Free energy of the Ising model with couplings of both signs in a field on the triakis triangular lattice with two types of bond

The infinite triakis triangular lattice has sites A, B and C in each cell (x,y). With a bare letter meaning cell 0, the bonds of type 1 are the translates of A–B, A–B(−1,0), A–B(0,−1), B–B(1,0), B–B(0,1), B–C, B–C(−1,0) and B–C(0,−1); those of type 2 are the translates of B–B(1,−1). Each site has a spin + or −, and δᵢⱼ is 1 for equal spins and 0 otherwise, while uᵢ is 1 for + and 0 for −. The Boltzmann weight has a factor (8/7)^δᵢⱼ for each bond of type 1, (1/10)^δᵢⱼ for each bond of type 2 and 5^uᵢ for each site. Up to a shift of the energy's zero, that is H = −ΣJσᵢσⱼ − hΣσᵢ with βJ₁ = 0.067, βJ₂ = −1.151 and βh = 0.805. Z sums these weights on a box of N sites with free boundaries. Bound p = lim (ln Z)/N, which is −βf per site.

Bounds are rounded outwards (lower ones down, upper ones up). Gaps and percentages come from the printed numbers.

Label sublattices by y mod 2, and give the states +, − independent probabilities (6/7, 1/7) on A₀ and C₀; (9/11, 2/11) on A₁ and C₁; (217/218, 1/218) on B₀; (1/11, 10/11) on B₁. By Gibbs–Bogoliubov, p is at least any state's entropy plus its mean log weight, here 0.35040 + 1.40586 ln(8/7) + 0.03155 ln(1/10) + 0.73950 ln 5, so p ≥ 1.6556.

Order the sites by y, then x, then letter, and write the weight as a product of one factor W per site, which depends on that site and on a few earlier ones, its shield. Summing over the last site turns its W into a number R(shield), and so on backwards, so each site multiplies Z by between min R and max R. Moving a positive factor from some sites in one W to their translates in another leaves p unchanged, and can make R more even. Each site is numbered 0, and its shield 1, 2, … is the first k of its list, but always includes those before the semicolon, with which it interacts.
A: B(−1,0), B(0,−1); B(1,−1), B(2,−1), C(−1,0), B(3,−1), C(0,−1), B(−2,0), B(4,−1), B(−3,0)
B: A, C(−1,0), B(−1,0), B(1,−1), C(0,−1), B(0,−1); B(2,−1), B(3,−1), B(−2,0), B(4,−1)
C: B; B(2,−1), B(3,−1), B(−1,0), B(4,−1), B(1,−1), C(1,−1), B(5,−1), B(−2,0), C(2,−1)

With nothing moved, only the sites that interact with site 0 matter.
A: W = (8/7)^(δ₀₁ + δ₀₂) · 5^u₀, so R(++) = 320/49 + 1 = 369/49, R(+−) = R(−+) = 40/7 + 8/7 = 48/7, R(−−) = 5 + 64/49 = 309/49.
B: W = (8/7)^(δ₀₁ + δ₀₂ + δ₀₃ + δ₀₅ + δ₀₆) · (1/10)^δ₀₄ · 5^u₀. The 64 sums run from R(++++++) = 0.975 + 1 = 1.975 to R(+++−++) = 9.748 + 0.100 = 9.848.
C: W = (8/7)^δ₀₁ · 5^u₀, so R(+) = 40/7 + 1 = 47/7, R(−) = 5 + 8/7 = 43/7.
Hence, rounding outwards, 309/49 × 1.974 × 43/7 ≤ e^(3p) ≤ 369/49 × 9.849 × 47/7, and 1.445 ≤ p ≤ 2.071.

At k = 1, move factors from 4,5 of B to 0,2 of B; 4,6 of B to 0,3 of B; 1 of A to 0 of B; 2 of A to 0 of B; 4 of B to 0 of B; 5 of B to 0 of C and 1 of C to 0 of B.
A: W = (8/7)^(δ₀₁ + δ₀₂) · 5^u₀ · (11/12)^(u₁ + u₂), so R(++) = 2420/441 + 121/144 = 4961/784, R(+−) = R(−+) = 110/21 + 22/21 = 44/7, R(−−) = 5 + 64/49 = 309/49.
B: W = (8/7)^(δ₀₁ + δ₀₂ + δ₀₃ + δ₀₅ + δ₀₆) · (1/10)^δ₀₄ · 5^u₀ · (9/10)^(δ₀₂ − δ₄₅) · (15/17)^(δ₀₃ − δ₄₆) · (12/11)^(3u₀) · (7/16)^(u₀ − u₄) · (47/48)^u₅. The 64 sums run from R(−−−−++) = 3.632 + 0.116 = 3.748 to R(+++−−−) = 4.2393 + 0.1645 ≈ 4.404.
C: W = (8/7)^δ₀₁ · 5^u₀ · (48/47)^u₀ · (11/12)^u₁, so R(+) = 5.3495 + 0.9167 ≈ 6.266, R(−) = 5.106 + 1.143 = 6.249.
Hence, rounding outwards, 44/7 × 3.748 × 6.249 ≤ e^(3p) ≤ 4961/784 × 4.404 × 6.267, and 1.663 ≤ p ≤ 1.721.

Next, arbitrary moved factors are optimized for each side separately, the lower one by a local search. The upper bound is then the Markov entropy decomposition, which replaces the entropy per site by that of a site given its shield. Gaps are relative to Δ = p − 1.2921, the gain over uniformly random states, which is 0.404 at the midpoint of the best bounds.
k | shield states | p ≥ | p ≤ | gap/Δ | time
1 | 70 | 1.685 | 1.706 | 5.2% | 0.2 s
2 | 72 | 1.686 | 1.705 | 4.7% | 0.2 s
3 | 80 | 1.6909 | 1.7000 | 2.3% | 0.2 s
4 | 96 | 1.6909 | 1.7000 | 2.3% | 0.2 s
6 | 192 | 1.6910 | 1.6999 | 2.2% | 0.2 s
8 | 768 | 1.69561 | 1.69619 | 0.14% | 0.9 s
10 | 3,072 | 1.69571 | 1.69606 | 0.087% | 26 s

Adding B(1,−1) for A and B(3,−1) for C at k = 3 divides the gap by 2.1, while adding B(2,−1) for A and B(−1,0) for C at k = 4 doesn't change it to the digits shown. The Bethe approximation, 1.6982, lies 0.53% of Δ above the best upper bound. At k = 6, the upper bound is 2.071 with nothing moved, 1.7430 with one-site factors, 1.7000 with pairs and 1.6999 with triples, as with all factors.

The local distribution that attains the k = 10 upper bound has, uncertified, ⟨δᵢⱼ⟩ = 0.546 on type 1, ⟨δᵢⱼ⟩ = 0.161 on type 2 and ⟨uᵢ⟩ = 0.749, against 0.527, 0.095 and 0.739 in the product state. With the weight 5^(uᵢ) changed to w^(uᵢ), the bounds on p are these.
w | product state ≥ | k = 6 ≥ | k = 6 ≤
2 | 1.032 | 1.0595 | 1.0680
3 | 1.294 | 1.3246 | 1.3332
4 | 1.493 | 1.5269 | 1.5357
5 | 1.655 | 1.6910 | 1.6999
6 | 1.791 | 1.8293 | 1.8381
8 | 2.014 | 2.0540 | 2.0629
15 | 2.525 | 2.5691 | 2.5774